Inner projections for two particles in a two-dimensional trap, with softened dipolar repulsion

Two particles in ℝ² have H = ½(p₁² + p₂² + r₁² + r₂²) + V in oscillator units, with V = 50/(1 + r³) at distance r. E is the second level with relative angular momentum 3 (as for polarized fermions) and an unexcited centre of mass.

Bounds are rounded outwards (lower ones down, upper ones up). Gaps come from the printed numbers.

Write the state as f(r) times the free r³ exp(−r²/4). On f, H = 5 + K + V, and means ⟨…⟩ have the weight r⁷ exp(−r²/2). Here Krᵏ = k rᵏ − k(k + 6) rᵏ⁻², so Kr² = −16 + 2r² and Kr³ = −27r + 3r³. Its levels are 0, 2, 4, 6, … ⟨Krᵏ⟩ = 0 and ⟨r⟩ = μ = (35/16)√(π/2) ≈ 2.741625 give ⟨r²⟩ = 8, ⟨r³⟩ = 9μ, ⟨r⁴⟩ = 80, ⟨r⁵⟩ = 99μ, ⟨r⁶⟩ = 960, ⟨r⁷⟩ = 1287μ, ⟨r⁸⟩ = 13440 and ⟨r⁹⟩ = 19305μ.

Schwarz's inequality gives V ≥ |g⟩⟨g|/⟨g²/V⟩ for any g. Choosing g = (K − ε)f makes this weaker repulsion solvable: it lifts as many of K's levels above ε as the quadratic form G = ⟨fg⟩ + ⟨g²/V⟩ has negative directions. Try f = 1 − (1/8)r², with Kf = 2 − (1/4)r² and 1/V = (1 + r³)/50:
⟨f²⟩ = ⟨1 − (1/4)r² + (1/64)r⁴⟩ = 1 − 2 + 5/4 = 1/4
⟨(1 + r³)f²⟩ = ⟨1 − (1/4)r² + r³ + (1/64)r⁴ − (1/4)r⁵ + (1/64)r⁷⟩ = 1/4 + (279/64)μ.
So G ≈ 0.24404(ε − 2)² − 0.25000(ε − 2), negative from 2.000 to 3.024. Hence E − 5 ≥ 3.024.

At ε = 3.999, one of two levels must be lifted:
f = 1 − 0.17r² + 0.023r³
g = −1.279 − 0.621r + 0.33983r² − 0.022977r³
⟨fg⟩ ≈ ⟨−1.279 − 0.621r + 0.55726r² + 0.053176r³ − 0.0720541r⁴ + 0.0117222r⁵ − 0.000528471r⁶⟩ ≈ −0.3014
⟨g²/V⟩ ≈ ⟨0.0327168 + 0.0317704r − 0.00967288r² + 0.0254509r³ + 0.0346508r⁴ − 0.00998521r⁵ − 0.00725532r⁶ + 0.00288044r⁷ − 0.000312331r⁸ + 0.0000105589r⁹⟩ ≈ 0.2919.
G ≈ −0.0095 < 0, so E − 5 ≥ 3.999. Bazley's projection on 2, 3, 4, 8 and 16 of K's eigenfunctions gives 4.000, 4.057, 4.069, 4.07979 and 4.0802175.

Building f from the first n of 1, r², r³, …, with Rayleigh–Ritz in the same, encloses E − 5. Gaps are relative to V's shift of this level, about 2.08.
n | lower | upper | gap | time
3 | 3.99 | 4.20 | 10% | 10 ms
4 | 4.0790 | 4.0808 | 0.087% | 10 ms
6 | 4.080207 | 4.080228 | 0.0010% | 20 ms
8 | 4.0802121 | 4.0802207 | 0.00041% | 30 ms
12 | 4.080218708 | 4.080218734 | 1.3×10⁻⁶% | 0.097 s
So 9.080218708 ≤ E ≤ 9.080218734.